The mean repulsion in the lowest D level of three bosons on a centre of charge 6, from bounds on energies

Three identical spinless bosons of unit mass and charge −1 move around a fixed charge Z = 6. In the continuum and in atomic units, H = Σᵢ(pᵢ²/2 − 6/rᵢ) + Σᵢ<ⱼ 1/rᵢⱼ. The sector D has L = 2 and even parity, with multiplets at E₁ ≤ E₂ ≤ …. Enclose the mean of A = Σᵢ<ⱼ 1/rᵢⱼ in the exact state at E₁.

Bounds are rounded outwards (lower ones down, upper ones up), with the last percentage rounded down. Widths and that percentage come from the printed numbers.

Let E(s) be the lowest D level of H + sA. Using the exact state as a trial function for it gives E(s) ≤ E₁ + s⟨A⟩. So an upper bound on E₁ and a lower bound on E(s) confine ⟨A⟩, from below if s > 0 and from above if s < 0. With 300 Gaussians exp(−Σ aᵢⱼ rᵢ·rⱼ) times (uₓ + iu_y)(vₓ + iv_y), with u and v linear in the rᵢ, projected on D, E₁ ≤ −33.295383. That state has ⟨A⟩ = 4.3272, which isn't a bound. A separate calculation gives E₁ ≥ −33.296 and E₂ ≥ −32.908.

The free step is s = −1, where the sector begins with 1s²3d at −38. It gives ⟨A⟩ ≤ 4.705. For comparison, unscreened orbitals (1s²3d) have, in Slater integrals, F⁰(1s,1s) + 2F⁰(1s,3d) + 2G²(1s,3d)/5 = (5/8 + 1819/8192 + 81/163840)Z ≈ 0.8475Z = 5.085.

Smaller steps need Temple's inequality, and so a lower bound ρ on the second level of H + sA. For s > 0, A ≥ 0 lets ρ stay at −32.908. For s < 0, H + sA = (1 − |s|)H + |s|(H − A), so ρ = −32.908(1 − |s|) − 38|s| will do. We reoptimize the Gaussians for each s, and use the form of the inequality that weights the residual by inverse kinetic energy, in ball arithmetic. The sixth column is the width of E(s)'s enclosure divided by the size of s.
s | ρ | E(s) ≤ | E(s) ≥ | ⟨A⟩ | width per step | seconds
−0.03 | −33.061 | −33.425535 | −33.425921 | ≤ 4.3513 | 0.013 | 30
−0.01 | −32.959 | −33.338692 | −33.339063 | ≤ 4.3680 | 0.037 | 27
−0.003 | −32.924 | −33.308368 | −33.308735 | ≤ 4.451 | 0.12 | 25
−0.001 | −32.914 | −33.299710 | −33.300076 | ≤ 4.693 | 0.37 | 23
0.001 | −32.908 | −33.291056 | −33.291425 | ≥ 3.958 | 0.37 | 27
0.003 | −32.908 | −33.282404 | −33.282782 | ≥ 4.200 | 0.13 | 27
0.01 | −32.908 | −33.252149 | −33.252541 | ≥ 4.2842 | 0.039 | 29
0.03 | −32.908 | −33.165905 | −33.166466 | ≥ 4.2972 | 0.019 | 28

The best steps are 0.03 and −0.03, so 4.2972 ≤ ⟨A⟩ ≤ 4.3513, a width of 1.3% of 4.3272. At s = 0 the same inequality gives E₁ ≥ −33.295747, a width of only 3.6×10⁻⁴. The upper bounds at s = 0 and ±0.03 bend as −0.37s², so a step costs about 0.37|s| + 3.6×10⁻⁴/|s|. That is least at |s| = 0.031, where the two sides add up to 0.046, against the actual 0.054.

With −33.295747 ≤ E₁ ≤ −33.295383, the virial theorem 2E₁ = ⟨A⟩ − 6⟨Σ1/rᵢ⟩ puts ⟨Σ1/rᵢ⟩ in [11.8146, 11.8238], against 12.67 without repulsion. By Jensen's inequality the mean distance between two bosons is at least 3/4.3513 ≥ 0.689, and the trial state's is 1.89. The unscreened 5.085 is at least 16% too high.